Local-energy lower bounds in the S sector of charges −2, −1, +2 with masses 3, 1, 12

Particles 1, 2 and 3 have charges −2, −1, +2 and masses 3, 1, 12, and move in continuous space. With ħ = 1,
H = p₁²/6 + p₂²/2 + p₃²/24 − 4/r₁ − 2/r₂ + 2/r₁₂,
where r₁ and r₂ are measured from particle 3 and p₃ = −p₁ − p₂.
The S sector has L = 0 and even parity. Its continuum starts at E∞ = −19.2, the 1s energy of the pair (1, 3), whose reduced mass is 2.4. Bound the bottom E₁ of its spectrum from below without knowing any higher level, with gaps relative to |E∞|.

Bounds are rounded outwards (lower ones down, upper ones up). Gaps come from the printed numbers, as does the final percentage, which is rounded up.

Barta's inequality. Take φ = exp(−S), which needn't be normalizable. Writing ψ = φf gives ⟨H⟩ = ∫ |φ|² Σᵢ|∇ᵢf|²/(2mᵢ) + ⟨Hφ/φ⟩, so E₁ is at least the infimum of the local energy Hφ/φ = V + Σᵢ(ΔᵢS − |∇ᵢS|²)/(2mᵢ). The poles of the potential V cancel if S's slope in each distance is exactly that pair's reduced mass times its attraction, here 2.4 × 4, (12/13) × 2 and −0.75 × 2. That gives S₀ = 9.6r₁ + (24/13)r₂ − 1.5r₁₂ and, with θᵢ the angle at particle i,
Hφ/φ = −2931/130 + 4.8 cos θ₁ + (36/13) cos θ₂ − (96/65) cos θ₃.
This is least on a straight line, since a stationary triangle would need all three cosines' coefficients to share a strict sign. With particle 1, 2 or 3 in the middle it is −3387/130, −2859/130 or −13.5, so E₁ ≥ −3387/130. Dropping the repulsion and p₃² gives −26, which is better. From above, 111 Hylleraas terms reach only −19.199879, so the bound is E₁ ≤ E∞ ≤ −19.200000.

Cubic corrections. Take S = S₀ + P/(ℓ² + r₁² + r₂²) with ℓ = 0.2, where the cubic P leaves those slopes unchanged wherever two particles meet. Hφ/φ is concave in P, so the best P solves a convex problem. Its terms were dropped one at a time, always the one least missed on a sample of triangles. The table admits them in the reverse order, and gives the best bound so far:
term added | E₁ ≥ | gap/|E∞|
r₂(r₁² − r₁₂²) | −3387/130 | 0.36
r₂² | −24.5 | 0.28
r₁³ | −22.09 | 0.15
[r₁r₂(r₁ + r₂ − r₁₂) + r₁₂(r₁² + r₂²)/2] | −20.32 | 0.058
r₂³ | −19.935 | 0.038
r₁(r₂² − r₁₂²) | −19.798 | 0.031
r₁₂³ | −19.494 | 0.015
r₁² | −19.324 | 0.0065
r₁₂² | −19.316 | 0.0060
r₁₂(r₁² − r₂²) | −19.316 | 0.0060
With all the terms, ℓ = 0.5 gives −19.398, ℓ = 1 gives −19.918 and ℓ = 3 gives −21.76.

Certificates. Clearing denominators turns Hφ/φ − E into a polynomial of degree 11, and its Bernstein coefficients are checked to be nonnegative on boxes of size and shape that cover all triangles, however large. With P's coefficients rounded, which can cost a little,
P = 0.155r₂² − 1.41r₁³ − 1.06r₂(r₁² − r₁₂²) proves E₁ ≥ −22.1;
P = 0.089r₂² − 1.9r₁³ − 0.82r₂(r₁² − r₁₂²) + 0.32[r₁r₂(r₁ + r₂ − r₁₂) + r₁₂(r₁² + r₂²)/2] proves E₁ ≥ −20.35;
P = 0.108r₂² − 2.107r₁³ − 1.043r₂³ − 0.5453r₁₂³ − 0.5099r₁(r₂² − r₁₂²) − 1.337r₂(r₁² − r₁₂²) + 1.219[r₁r₂(r₁ + r₂ − r₁₂) + r₁₂(r₁² + r₂²)/2] proves E₁ ≥ −19.495. On a few triangles, the local energy of S₀ compares as follows with that for the last P, whose three parts use the unrounded slopes:
r₁, r₂, r₁₂ | Hφ/φ for S₀ | S's three slopes | V | terms linear in S | quadratic term | Hφ/φ
0.07, 0.14, 0.07 | −26.05 | 9.23, 1.73, −1.09 | −42.857 | 46.822 | −22.959 | −18.994
0.07, 0.14, 0.14 | −19.29 | 9.18, 1.98, −0.983 | −57.14 | 57.83 | −18.24 | −17.55
0.07, 0.14, 0.21 | −13.50 | 9.21, 2.44, −1.12 | −61.90 | 64.03 | −13.68 | −11.55
0.07, 0.35, 0.28 | −26.05 | 9.49, 1.05, −0.296 | −55.714 | 57.932 | −20.885 | −18.667
0.14, 0.07, 0.07 | −21.99 | 8.13, 2.18, −1.22 | −28.57 | 33.82 | −18.17 | −12.92
0.14, 0.7, 0.7 | −19.50 | 9.39, 0.823, −0.0449 | −28.571 | 28.212 | −18.736 | −19.095
0.28, 0.35, 0.07 | −26.05 | 8.31, 1.81, −1.17 | 8.5714 | −4.2789 | −19.4375 | −15.1450
0.35, 0.14, 0.28 | −19.93 | 7.33, 2.70, −0.932 | −18.57 | 25.05 | −15.46 | −8.98

What holds the cubic bound down at ℓ = 0.2. The dual optimum (uncertified) is a distribution over the triangles where Hφ/φ is least. Each row merges nearby triangles and shows the heaviest:
weight | r₁, r₂, r₁₂
82% | infinitely large, as ≈ 0 : 1.00 : 1.00 (flat)
13% | 0.138, 0.399, 0.464
2% | infinitely large, as 1.00 : 1.00 : ≈ 0 (flat)
1% | 0.138, 0.195, 0.057 (flat)
2% | all others

Higher degrees. Take S = S₀ + P/(ℓ² + r₁² + r₂²)ⁿ, with P of degree 2n + 1 and ℓ from a coarse scan:
n | coefficients | ℓ | E₁ ≥ | gap/|E∞| | seconds
1 | 10 | 0.2 | −19.316 | 0.0060 | 2
2 | 40 | 0.5 | −19.200193 | 1.0e-5 | 10
At n = 2 the search stopped at its tolerance, 1e-5 of the energy.
So −19.200193 ≤ E₁ ≤ −19.200000. That doesn't decide whether particle 2 binds, but any binding is under 0.0011% of |E∞|.